A two-dimensional donor in a disc with a magnetic field and a Robin wall: Temple and Lehmann bounds

In effective atomic units, H = ½(−i∇ + A)² − 2/r acts in the 2D continuum region r < 2, with ∂ψ/∂r = −0.25ψ at r = 2. The vector potential A_φ = 0.25r describes a uniform field B = 0.5. States go as e^(imφ). Enclose E, the lowest level with m = −2. Levels are counted within that sector.

Bounds, including intermediate ones, are rounded outwards (lower ones down, upper ones up). Gaps and percentages come from the printed numbers.

If E < ρ ≤ E₂, the second level, then (H − E)(H − ρ) ≥ 0. That gives Temple's E ≥ ⟨H⟩ − variance/(ρ − ⟨H⟩) whenever ⟨H⟩ < ρ. Here ½(m/r + A_φ)² = 2/r² − 0.5 + 0.03125r². A polynomial with one node whose local energy Hψ/ψ is proved to exceed 3.3 shows that E₂ does too. Take ρ = 3.3.

Put r = 2x and write the radial function as r² f(x). On 0 < x < 1,
  Hf = [−x f″ − 5f′ − (8 + 4x − x³)f]/(8x).
The measure is x⁵ dx, and f needs f′(1) = −(5/2)f(1). The first three basis functions are
  f₁ = 7 − 5x,  Hf₁ = −(31/8)/x + 3/2 + (5/2)x + (7/8)x² − (5/8)x³
  f₂ = 9x − 7x²,  Hf₂ = −(45/8)/x + 3/2 + (5/2)x + (7/2)x² + (9/8)x³ − (7/8)x⁴
  f₃ = 11x² − 9x³,  Hf₃ = −33/2 + (101/8)x + (7/2)x² + (9/2)x³ + (11/8)x⁴ − (9/8)x⁵
i, j | ⟨fᵢ, fⱼ⟩ | ⟨fᵢ, Hfⱼ⟩ | ⟨Hfᵢ, Hfⱼ⟩
1, 1 | 31/24 | −9553/20160 | 325741/887040
1, 2 | 41/36 | −19717/55440 | 763333/1441440
2, 2 | 41/40 | −4153/22176 | 10787473/11531520
1, 3 | 73/72 | −60211/221760 | 7460633/11531520
2, 3 | 51/55 | −207007/2882880 | 7287629/5765760
3, 3 | 17/20 | 103357/1441440 | 17168435/9225216

Alone, f₁ has ⟨H⟩ = −9553/26040 ≈ −0.3669 and variance 0.1497. Subtracting 0.1497/3.667 ≈ 0.0408 gives E ≥ −0.4077.
The 2×2 secular equation ε² − 3.06727ε − 1.40355 ≈ 0 has roots −0.40429 and 3.4716 (rounded up), so E ≤ −0.40429. Lehmann's vector, which maximizes the Temple bound, is near
  f = 3f₁ − f₂ = 21 − 24x + 7x²,
  Hf = −6/x + 3 + 5x − (7/8)x² − 3x³ + (7/8)x⁴,
with ⟨H⟩ ≈ −0.398533 and variance 0.02394. Subtracting 0.02394/3.699 ≈ 0.006472 gives E ≥ −0.40501.
The 3×3 secular equation ε³ − 13.2856ε² + 28.8558ε + 13.9248 ≈ 0 has roots −0.40481, 3.3155 and 10.375 (rounded up), so E ≤ −0.40481. Lehmann's vector is near
  f = 43f₁ − 30f₂ + 7f₃ = 301 − 485x + 287x² − 63x³,
  Hf = (17/8)/x − 96 + (967/8)x − (343/8)x² − (233/8)x³ + (287/8)x⁴ − (63/8)x⁵,
with ⟨H⟩ ≈ −0.404599 and variance 8.061e-4. Subtracting 8.061e-4/3.705 ≈ 0.000218 gives E ≥ −0.404817.

More polynomials close the gap, which is given relative to Δ = E₂ − E ≈ 3.71:
functions | Ritz upper | Temple with Ritz's vector | Lehmann lower | gap/Δ | seconds
1 | −0.366 | −0.408 | −0.408 | 0.011 | 0.002
2 | −0.40429 | −0.40588 | −0.40501 | 1.9e-4 | 0.005
3 | −0.4048144 | −0.4048210 | −0.4048163 | 5.1e-7 | 0.004
4 | −0.4048154732 | −0.4048154757 | −0.4048154748 | 4.3e-10 | 0.007

At ρ = 3.3, raising the lower bound from −0.4048163 to −0.4048154748 closes 43% of the 3-function gap.

Local-energy bounds on the lowest level at five values of m:
m | lower | upper
1 | −0.7413 | −0.7412
0 | −7.9972 | −7.9971
−1 | −1.2413 | −1.2412
−2 | −0.4049 | −0.4048
−3 | 0.5195 | 0.5196
So E lies above the lowest levels of m = 1, 0 and −1, and below every level of m = −3.